Is there a gap in a chain of 4 species with biased exchange?

Each site of an infinite chain has the states |0⟩, |1⟩, |2⟩, |3⟩, and H = Σhᵢ, where hᵢ acts on 2 consecutive sites as P₁ + P₂ + P₃ + P₄ + P₅ + P₆ + P₇, with orthogonal projectors on
P₁: |01⟩ − 2|10⟩
P₂: |02⟩ − 2|20⟩
P₃: 2|03⟩ − 3|30⟩
P₄: |12⟩ − 2|21⟩
P₅: 2|13⟩ − 3|31⟩
P₆: |23⟩ − 3|32⟩
P₇: |11⟩
Bound Δ, the infimum of the positive spectrum over all finite defects and domain walls between zero-energy states.

All bounds are rounded outwards (lower ones down, upper ones up). The factor after “at least” comes from the printed bounds, and is rounded down.

The moves conserve the counts N(1), N(2) and N(3). Up to period 3, the repeating patterns on which no term acts are 0, 2 and 3.

Upper bounds. H maps a finite defect in such patterns only to other shapes and positions of it, and any positive level among these is at least Δ (z is the Bloch phase per step, tried at ±1). A search of hundreds of defects for low levels gave these examples:
- …222 3 222… only hops, in steps of 1. On it 10H = 10 − 3z − 3z⁻¹. At z = 1 this is 2/5.
- …000 1 000… only hops, in steps of 1. On it 5H = 5 − 2z − 2z⁻¹. At z = 1 this is 1/5.
- …000 3 000… only hops, in steps of 1. On it 13H = 13 − 6z − 6z⁻¹. At z = 1 this is 1/13.

On 3 sites, h₁+h₂ splits the strings on which it acts into connected classes. Those with the lowest nonzero levels are:
001 010 100 (and 3 more with this spectrum): [[1,−2,0], [−2,5,−2], [0,−2,4]]/5, eigenvalues 0, 3/5, 7/5
003 030 300 (and 2 more with this spectrum): [[4,−6,0], [−6,13,−6], [0,−6,9]]/13, eigenvalues 0, 7/13, 19/13
011 101 110 (and 1 more with this spectrum): [[6,−2,0], [−2,5,−2], [0,−2,9]]/5, eigenvalues 3/5, 7/5, 2
012 021 102 120 201 210: [[2,−2,−2,0,0,0], [−2,5,0,0,−2,0], [−2,0,5,−2,0,0], [0,0,−2,5,0,−2], [0,−2,0,0,5,−2], [0,0,0,−2,−2,8]]/5, eigenvalues 0, 3/5 (×2), 7/5 (×2), 2
013 031 103 130 301 310: [[33,−30,−26,0,0,0], [−30,65,0,0,−30,0], [−26,0,72,−30,0,0], [0,0,−30,65,0,−30], [0,−30,0,0,58,−26], [0,0,0,−30,−26,97]]/65, eigenvalues 0, 7/13 (×2), 19/13 (×2), 2
023 032 203 230 302 320 (and 1 more with this spectrum): [[39,−39,−52,0,0,0], [−39,157,0,0,−60,0], [−52,0,144,−60,0,0], [0,0,−60,103,0,−39], [0,−60,0,0,116,−52], [0,0,0,−39,−52,221]]/130, characteristic polynomial x(x − 2)(650x² − 1300x + 497)², eigenvalues 0, 0.515 (×2), 1.49 (×2), 2
113 131 311: [[17,−6,0], [−6,13,−6], [0,−6,22]]/13, eigenvalues 7/13, 19/13, 2

Lower bounds. Let εₘ be the least nonzero level of m consecutive terms with open ends. Terms more than 1 apart commute, so their products are ≥ 0, and ‖h‖ ≤ 1. Squaring the block and adding its translates, as Knabe did, then gives Δ ≥ (mεₘ − 1)/(m − 1). Gosset and Mozgunov's weights j(m + 1 − j) on the terms give (35/32)(ε₅ − 1/7) at m = 5. A semidefinite program also finds a γ for which H² − γH splits into positive m-term pieces and positive distant products, so Δ ≥ γ.
m | largest matrix | εₘ ≥ | in the class of | Knabe | Gosset–Mozgunov | unknowns in the program | γ | seconds
2 | 6 | 0.5148 | 023 | 0.0296 | 0.0296 | 7 | 0.0769230 | 0.08
3 | 24 | 0.3271 | 0023 | none | 0.0376 | – | not run | 0.03
4 | 60 | 0.2382 | 00023 | none | 0.0454 | – | not run | 0.08
5 | 180 | 0.1896 | 000023 | none | 0.0511 | – | not run | 0.4

A short certificate, checked exactly, is M = {h₁,h₂} + ΣᵢΣ_P aᵢ(P) Pᵢ ≥ 0, where h = ΣP:
projector | a₁, a₂ | 1 − Σa
P₁, P₇ | 1/2, 11/26 | 1/13
P₂, P₄ | 3/5, 21/65 | 1/13
P₃, P₅ | 6/13, 6/13 | 1/13
P₆ | 1/3, 23/39 | 1/13
The anticommutators have total weight 1 at distance 1, as in H², and farther terms commute and have products ≥ 0. So the translates of M add up to at most H² − (1/13)H, and Δ ≥ 1/13. On the tightest classes of connected states on which a term acts, M is
001 010 100: [[55,−162,104], [−162,493,−338], [104,−338,260]]/650, characteristic polynomial x(32500x² − 40400x + 1407), eigenvalues 0, 0.0359, 1.21
002 020 200 (and 2 more with this spectrum): [[21,−68,52], [−68,227,−182], [52,−182,156]]/325, characteristic polynomial x(8125x² − 10100x + 231), eigenvalues 0, 0.0233, 1.22
003 030 300 (and 2 more with this spectrum): [[24,−60,36], [−60,150,−90], [36,−90,54]]/169, eigenvalues 0 (×2), 228/169
012 021 102 120 201 210: [[159,−188,−234,104,104,0], [−188,454,104,0,−416,104], [−234,104,510,−344,0,104], [104,0,−344,454,104,−572], [104,−416,0,104,575,−526], [0,104,104,−572,−526,1364]]/650, eigenvalues 0, 0.0108, 0.0233, 1.16, 1.22, …
013 031 103 130 301 310: [[617,−756,−754,312,360,0], [−756,1500,312,0,−1056,312], [−754,312,1748,−1224,0,360], [312,0,−1224,1500,312,−1524], [360,−1056,0,312,1151,−1222], [0,312,360,−1524,−1222,2984]]/1690, eigenvalues 0 (×2), 0.00471, 228/169, 1.36, 2.90
023 032 203 230 302 320 (and 1 more with this spectrum): eigenvalues 0, 0.00500, 0.0141, 1.46, 1.49, …
112 121 211: [[627,−396,104], [−396,454,−624], [104,−624,1627]]/650, eigenvalues 0.0108, 1.16, 3.00
113 131 311: [[425,−276,72], [−276,300,−336], [72,−336,719]]/338, eigenvalues 0.00471, 1.36, 2.90

The certificate meets the last defect's level, so Δ = 1/13 exactly. The level ε₅ exceeds Δ by a factor of at least 2.4.